Effective mass along ∇x from the ground state's density, in an orthorhombic lattice with space group Pbcn

In the infinite continuum, H = −∇² + (∇²√ρ)/√ρ has ground state √ρ, where

ρ = 1 + 0.5 C₁ − 0.2 C₂ + 0.7 C₃
C₁ = cos x cos y
C₂ = cos x sin y sin z
C₃ = sin 2x sin y cos z

The coordinates are the phases of the reciprocal basis vectors, in which ∇² = ∂x² + 1.5∂y² + 2∂z². For small k along ∇x the lowest band is φ|k|². Bound φ = m/m*, which is also a mean-field condensate's superfluid fraction at this density.

Bounds are rounded outwards (lower ones down, upper ones up). Percentages come from the printed numbers.

For periodic u, the state √ρ exp(iκ(x + u)) has energy κ²J, where J = ⟨ρ|∇(x + u)|²⟩ is a mean over the cell. The best u is exact to order κ², so φ = min J. Subdividing the cell proves 0.19 ≤ ρ ≤ 1.81, so φ ≥ 0.19. By Cauchy–Schwarz, any conserved current also gives a lower bound. A uniform one gives φ ≥ 1/⟨1/ρ⟩ ≥ 0.84, and straight streamlines (Leggett) the mean of each line's harmonic mean, φ ≥ 0.84. At fixed x, ρ averages to 1, so no u(x) improves on φ ≤ 1.

Any u has a residual r = ∇·ρ∇(x + u), and correcting it would lower J by exactly ⟨r (−∇·ρ∇)⁻¹ r⟩. Replacing ρ there by its extremes puts the minimum between J − R/0.19 and J − R/1.81, where R = ⟨r (−∇²)⁻¹ r⟩. These 18 waves are needed, with −∇²f = tf:

wave | t | mean square
f₁ = sin x cos y | 2.5 | 1/4
f₂ = sin x sin y sin z | 4.5 | 1/8
f₃ = cos 2x sin y cos z | 7.5 | 1/8
f₄ = sin 2x | 4 | 1/2
f₅ = cos x sin 2y cos z | 9 | 1/8
f₆ = cos x sin 2z | 9 | 1/4
f₇ = sin 2x cos 2y | 10 | 1/4
f₈ = sin 2x sin 2y sin z | 12 | 1/8
f₉ = sin 2x cos 2z | 12 | 1/4
f₁₀ = cos x cos 2y sin 2z | 15 | 1/8
f₁₁ = sin 4x | 16 | 1/2
f₁₂ = cos 3x sin 2y cos z | 17 | 1/8
f₁₃ = cos 3x sin 2z | 17 | 1/4
f₁₄ = sin 2x cos 2y cos 2z | 18 | 1/8
f₁₅ = sin 4x cos 2y | 22 | 1/4
f₁₆ = cos 3x cos 2y sin 2z | 23 | 1/8
f₁₇ = sin 4x cos 2z | 24 | 1/4
f₁₈ = sin 4x cos 2y cos 2z | 30 | 1/8

∇x·∇C₁ = −f₁, ∇x·∇C₂ = −f₂ and ∇x·∇C₃ = 2 f₃. So u = 0 has r = −0.5 f₁ + 0.2 f₂ + 1.4 f₃ and R = 0.5²×(1/4)/2.5 + 0.2²×(1/8)/4.5 + 1.4²×(1/8)/7.5 ≈ 0.05878, giving 0.690 ≤ φ ≤ 0.968, which gains nothing from below. Next vary u in f₁, f₂ and f₃.

−∇·(C₁∇f₁) = (1/2) f₄ + (5/4) f₇
−∇·(C₂∇f₁) = (5/4) f₈
−∇·(C₃∇f₁) = (1/2) f₅ − (3/2) f₁₂
−∇·(C₁∇f₂) = (7/4) f₈
−∇·(C₂∇f₂) = (1/4) f₄ − (5/8) f₇ − (3/4) f₉ + (9/8) f₁₄
−∇·(C₃∇f₂) = (3/8) f₆ − (3/4) f₁₀ − (7/8) f₁₃ + (5/4) f₁₆
−∇·(C₁∇f₃) = (7/4) f₅ + (11/4) f₁₂
−∇·(C₂∇f₃) = (3/4) f₆ − (9/8) f₁₀ + (5/4) f₁₃ − (13/8) f₁₆
−∇·(C₃∇f₃) = f₁₁ − (11/8) f₁₅ + (3/2) f₁₇ − (15/8) f₁₈

With coefficients c₁, c₂ and c₃, J = 1 + 0.25 c₁ − 0.05 c₂ − 0.35 c₃ + 0.625 c₁² + 0.5625 c₂² + 0.9375 c₃². Near its minimum, u = −0.2 f₁ + 0.04 f₂ + 0.19 f₃ has J ≈ 0.9412 and
r = 0.02 f₂ − 0.025 f₃ + 0.052 f₄ − 0.09625 f₅ + 0.018 f₆ + 0.12 f₇ − 0.085 f₈ − 0.006 f₉ − 0.02175 f₁₀ − 0.133 f₁₁ − 0.47125 f₁₂ + 0.072 f₁₃ + 0.009 f₁₄ + 0.182875 f₁₅ − 0.09675 f₁₆ − 0.1995 f₁₇ + 0.249375 f₁₈.
Then R ≈ 0.00430 (its largest parts being 38% from f₁₂, 13% from f₁₁ and 9.6% from f₁₇), so 0.918 ≤ φ ≤ 0.939. The best u has the symmetry of ∇x·∇ρ, and all such waves up to a cutoff give:

symmetrized waves in u | J ≤ | φ ≥ | φ ≤ | width/(1 − φ) | time
5 with t ≤ 7.5 | 0.941 | 0.920 | 0.939 | 30% | 0.9 ms
11 with t ≤ 10.5 | 0.941 | 0.922 | 0.939 | 27% | 0.8 ms
27 with t ≤ 19.5 | 0.9378 | 0.9303 | 0.9371 | 11% | 1 ms
60 with t ≤ 34.5 | 0.9364 | 0.9347 | 0.9362 | 2.3% | 1 ms
132 with t ≤ 57.5 | 0.93599 | 0.93572 | 0.93596 | 0.37% | 2 ms
291 with t ≤ 97.5 | 0.935923 | 0.935882 | 0.935919 | 0.058% | 5 ms
476 with t ≤ 135.5 | 0.9359131 | 0.9359051 | 0.9359123 | 0.011% | 11 ms

So 1.0684761 ≤ m*/m ≤ 1.0684845. Second order in ρ − 1 gives 1 − 0.05878, which is provably too high, by about 8.3% of 1 − φ. Along ∇y, φ lies in [0.9436, 0.9437], so that direction is lighter. Along ∇z, φ lies in [0.9798, 0.9799], so that direction is lighter.

Changing the modulation gives:

ρ | second order | certified φ
1 + 0.25 C₁ − 0.1 C₂ + 0.35 C₃ | 0.9853 | [0.9850, 0.9851]
1 − 0.2 C₂ + 0.7 C₃ | 0.9662 | [0.9642, 0.9643]
1 + 0.5 C₁ + 0.7 C₃ | 0.9423 | [0.9373, 0.9374]
1 + 0.5 C₁ − 0.2 C₂ | 0.9739 | [0.9730, 0.9731]